Heat-bath dynamics of the paths of a 3-state Markov chain

A doubly infinite sequence of the letters a, b, c is a stationary Markov chain, whose transition matrix is [[1,2,1], [4,0,0], [4,0,0]]/4. At rate 1 each site is redrawn given all the others. Bound the generator's gap Δ in equilibrium.

All bounds are rounded outwards (lower ones down, upper ones up). The percentage width comes from the printed bounds, as does the factor after “at least”, which is rounded down.

Minus the generator is H = Σhᵢ, with projectors hᵢ = 1 − (conditional average over site i). In each context, with a dot for that site, the odds of a:b:c are
1:8:4 in a·a
Elsewhere its value is forced.
The moves connect all fillings of 2 or more sites, so only constants are invariant.

Path coupling gives Δ ≥ κ if a one-site difference between two copies always heals faster, by κ, than it spreads. The same update rule extends to forbidden configurations, so the copies may pass through those. The difference heals at rate 1, and spreads at the total variation by which it shifts a neighbour's law. When the site beyond is a, b, c, that is:
difference | either side | worst total
a/b | 12/13, 0, 0 | 24/13
a/c | 12/13, 0, 0 | 24/13
b/c | 0, 0, 0 | 0
So κ = 1 − 24/13 = −11/13, which fails.

H² is H plus anticommutators, and only nearby ones can be negative. They obey {hᵢ,hⱼ} ≥ −c(hᵢ + hⱼ), with c the largest canonical correlation below 1 between the two sites, given the rest. The leading cases, one for each nonzero value:
context | joint weights | c²
a··a | [[1,8,4], [8,0,0], [4,0,0]] | 144/169
So c ≤ 12/13: H² ≥ (1 − 2c)H has coefficient −11/13 and fails.

The transfer matrix on a, b, c is [[1,2,1], [4,0,0], [4,0,0]]/4. From (4x + 3)x(x − 1) = 0 its top eigenvalue is 1, with left vector (4, 2, 1) and right (1, 1, 1). So P(aa) = 1/7, P(ab) = 2/7, P(ac) = 1/7, P(ba) = 2/7, P(ca) = 1/7.

Upper bounds. A test function Σₓe^(ikx)uₓ gives Δ ≤ f/S, its Dirichlet form over its variance, per site. Below, [w] is 1 where the string w occurs and 0 elsewhere. For u = [a] at k = π, f sums probability × rate × |change|² over one direction of each move that contributes: (b→a) 2/7 × 1/13 × 1; (c→a) 1/7 × 1/13 × 1. S is the Fourier sum of the covariances at all distances. The best few distinct bounds from each length of string, with k the best multiple of π/2 or π/3 for each u:
u | mean | covariance at distance 0, 1, … | k | S | f | Δ ≤
[a] | 4/7 | 12/49, −9/49, 27/196 | π | 12/7 | 3/91 | 1/52
[b] | 2/7 | 10/49, −4/49, 3/49 | π | 6/7 | 10/91 | 5/39
[a] − [b] | 2/7 | 38/49, −25/49, 75/196 | π | 34/7 | 17/91 | 1/26
[a] − [c] | 3/7 | 26/49, −16/49, 12/49 | π | 22/7 | 2/13 | 7/143
[aa] | 1/7 | 6/49, 3/196, −9/784 | 2π/3 | 12/91 | 3/91 | 1/4
[ab] | 2/7 | 10/49, −4/49, 3/49 | π | 6/7 | 10/91 | 5/39
[aba] | 2/7 | 10/49, −4/49, 3/49 | π | 6/7 | 10/91 | 5/39
[aca] | 1/7 | 6/49, −1/49, 3/196 | π | 2/7 | 9/91 | 9/26
Optimizing u on 2, 3, 4, 5, 6 sites (2, 6, 10, 22, 42 parameters, 0.04 s) gives Δ ≤ 1/52, 0.0103493, 0.0103493, 0.0103493, 0.0103493 at k = π.

Lower bounds. Let εₘ be the least nonzero level of m consecutive terms with the worst fixed boundary. Terms more than 1 apart commute, so their products are ≥ 0, and ‖h‖ ≤ 1. Squaring the block and adding its translates, as Knabe did, then gives Δ ≥ (mεₘ − 1)/(m − 1), which no length below makes positive. A semidefinite program also finds a γ for which H² − γH splits into positive m-term pieces and positive distant products, so Δ ≥ γ.
m | largest matrix | εₘ ≥ | that boundary | unknowns in the program | γ | seconds
2 | 5 | 1/13 | a…a | 3 | fails (≈ −0.85) | <0.01
3 | 11 | 0.0534 | a…a | 22 | fails (≈ −0.11) | 0.01
4 | 21 | 0.0419 | a…a | 107 | 0.0103492 | 0.04
5 | 43 | 0.0336 | a…a | – | not run | <0.01
6 | 85 | 0.0285 | a…a | – | not run | <0.01
7 | 171 | 0.0247 | a…a | – | not run | 0.02
8 | 341 | 0.0221 | a…a | – | not run | 0.1

So 0.0103492 ≤ Δ ≤ 0.0103493, a width of under 0.001% of the upper bound. The level ε₈ exceeds Δ by a factor of at least 2.1.